Energy bounds for the spin-½ XX chain with bonds from the substitution A → ABAB, B → AA

An infinite chain has spins Sₙ of length ½ (ħ = 1). A bond of type A adds SˣₙSˣₙ₊₁ + SʸₙSʸₙ₊₁ to H, and one of type B adds 0.5 (SˣₙSˣₙ₊₁ + SʸₙSʸₙ₊₁). The letters are those of the infinite word that A → ABAB, B → AA generates. Bound the ground-state energy per site, e.

Bounds are rounded outwards (lower ones down, upper ones up). Gaps come from the printed bounds.

The word begins ABABAAABABAAABABABABABAB. The letter counts transform by [[2, 2], [2, 0]], with leading eigenvalue 1 + √5, so A and B have frequencies (−1 + √5)/2 and (3 − √5)/2. Counting longer words in the substituted ones gives theirs likewise. Share each term equally among the windows of three spins that hold it. H is the sum of the windows' operators, so e is at least the mean of their lowest levels.

bonds | frequency | operator | lowest level
AA | −2 + √5 | 0.5 (Sˣ₁Sˣ₂ + Sʸ₁Sʸ₂) + 0.5 (Sˣ₂Sˣ₃ + Sʸ₂Sʸ₃) | −√2/4 ≈ −0.3536
AB | (3 − √5)/2 | 0.5 (Sˣ₁Sˣ₂ + Sʸ₁Sʸ₂) + 0.25 (Sˣ₂Sˣ₃ + Sʸ₂Sʸ₃) | −√5/8 ≈ −0.2795
BA | (3 − √5)/2 | 0.25 (Sˣ₁Sˣ₂ + Sʸ₁Sʸ₂) + 0.5 (Sˣ₂Sˣ₃ + Sʸ₂Sʸ₃) | −√5/8 ≈ −0.2795

So e ≥ −0.2970.

On four spins equal shares give −0.3084. Shares may depend on the word, if they still add up along the chain. These optimized and rounded ones do better:

bonds | frequency | operator | lowest level
AAA | (−2 + √5)/2 | 0.25 (Sˣ₁Sˣ₂ + Sʸ₁Sʸ₂) + 0.5 (Sˣ₂Sˣ₃ + Sʸ₂Sʸ₃) + 0.25 (Sˣ₃Sˣ₄ + Sʸ₃Sʸ₄) | −√2/4 ≈ −0.3536
AAB | (−2 + √5)/2 | 0.25 (Sˣ₁Sˣ₂ + Sʸ₁Sʸ₂) + 0.75 (Sˣ₂Sˣ₃ + Sʸ₂Sʸ₃) + 0.25 (Sˣ₃Sˣ₄ + Sʸ₃Sʸ₄) | −√13/8 ≈ −0.4507
ABA | (3 − √5)/2 | 0 | 0
BAA | (−2 + √5)/2 | 0.25 (Sˣ₁Sˣ₂ + Sʸ₁Sʸ₂) + 0.75 (Sˣ₂Sˣ₃ + Sʸ₂Sʸ₃) + 0.25 (Sˣ₃Sˣ₄ + Sʸ₃Sʸ₄) | −√13/8 ≈ −0.4507
BAB | (5 − 2√5)/2 | 0.25 (Sˣ₁Sˣ₂ + Sʸ₁Sʸ₂) + Sˣ₂Sˣ₃ + Sʸ₂Sʸ₃ + 0.25 (Sˣ₃Sˣ₄ + Sʸ₃Sʸ₄) | −√5/4 ≈ −0.5590

So e ≥ −0.2957.

On five spins equal shares give −0.2887. These optimized and rounded ones do better:

bonds | frequency | operator | lowest level
AAAB | (−2 + √5)/2 | 0.25 (Sˣ₁Sˣ₂ + Sʸ₁Sʸ₂) + 0.4 (Sˣ₂Sˣ₃ + Sʸ₂Sʸ₃) + 0.5 (Sˣ₃Sˣ₄ + Sʸ₃Sʸ₄) + 0.15 (Sˣ₄Sˣ₅ + Sʸ₄Sʸ₅) | −0.4422
AABA | (−2 + √5)/2 | 0.1 (Sˣ₁Sˣ₂ + Sʸ₁Sʸ₂) + 0.15 (Sˣ₂Sˣ₃ + Sʸ₂Sʸ₃) + 0.1 (Sˣ₃Sˣ₄ + Sʸ₃Sʸ₄) + 0.1 (Sˣ₄Sˣ₅ + Sʸ₄Sʸ₅) | −(2 + √17)/40 ≈ −0.1531
ABAA | (−2 + √5)/2 | 0.1 (Sˣ₁Sˣ₂ + Sʸ₁Sʸ₂) + 0.1 (Sˣ₂Sˣ₃ + Sʸ₂Sʸ₃) + 0.15 (Sˣ₃Sˣ₄ + Sʸ₃Sʸ₄) + 0.1 (Sˣ₄Sˣ₅ + Sʸ₄Sʸ₅) | −(2 + √17)/40 ≈ −0.1531
ABAB | (5 − 2√5)/2 | 0.1 (Sˣ₁Sˣ₂ + Sʸ₁Sʸ₂) + 0.15 (Sˣ₂Sˣ₃ + Sʸ₂Sʸ₃) + 0.4 (Sˣ₃Sˣ₄ + Sʸ₃Sʸ₄) + 0.1 (Sˣ₄Sˣ₅ + Sʸ₄Sʸ₅) | −(2 + √77)/40 ≈ −0.2694
BAAA | (−2 + √5)/2 | 0.15 (Sˣ₁Sˣ₂ + Sʸ₁Sʸ₂) + 0.5 (Sˣ₂Sˣ₃ + Sʸ₂Sʸ₃) + 0.4 (Sˣ₃Sˣ₄ + Sʸ₃Sʸ₄) + 0.25 (Sˣ₄Sˣ₅ + Sʸ₄Sʸ₅) | −0.4422
BABA | (5 − 2√5)/2 | 0.1 (Sˣ₁Sˣ₂ + Sʸ₁Sʸ₂) + 0.4 (Sˣ₂Sˣ₃ + Sʸ₂Sʸ₃) + 0.15 (Sˣ₃Sˣ₄ + Sʸ₃Sʸ₄) + 0.1 (Sˣ₄Sˣ₅ + Sʸ₄Sʸ₅) | −(2 + √77)/40 ≈ −0.2694

So e ≥ −0.2828.

From above, cut the chain into blocks in symmetrized ground states, so that cut bonds average to zero. For example, open blocks have ground energies −0.500 for A, −0.250 for B, −1.118 for AAA, −0.901 for AAB, −1.031 for ABA and −0.707 for BAB. Optimized cuts give e ≤ −0.24999 for blocks of up to 2 spins, −0.266 for 4, −0.2707 for 6, −0.2714 for 8, −0.2731 for 10, −0.2737 for 12 and −0.2741 for 14. With up to six, the main blocks are AAABA (49% of the spins), ABABA (22%) and ABAAA (22%). After 6 substitutions A and B become blocks of 1344 and 832 spins that tile the chain with the frequencies of A and B. On them, matrix-product states of bond dimension 16 have energies of at most −372.04 and −230.07, so the mean energy over the mean length gives e ≤ −0.2767.

In the optimized lower bounds below, each window may pass to the next any operator on their common spins, which can beat the shares printed above. A gap is the distance to −0.2767, as a fraction of |e| ≈ 0.2767.

spins | words | equal shares | gap | optimized | gap | time
3 | 3 | −0.2970 | 7.3% | −0.297 | 7.3% | 0.07 s
4 | 5 | −0.3084 | 11% | −0.2951 | 6.6% | 0.2 s
5 | 6 | −0.2887 | 4.3% | −0.2825 | 2.1% | 0.3 s
6 | 7 | −0.293 | 5.9% | −0.2822 | 2.0% | 0.6 s
7 | 8 | −0.2850 | 3.0% | −0.2788 | 0.76% | 9 s

Hence −0.2788 ≤ e ≤ −0.2767. The lower bound comes from the optimized windows of seven spins in this table, by a separate certificate that is not printed.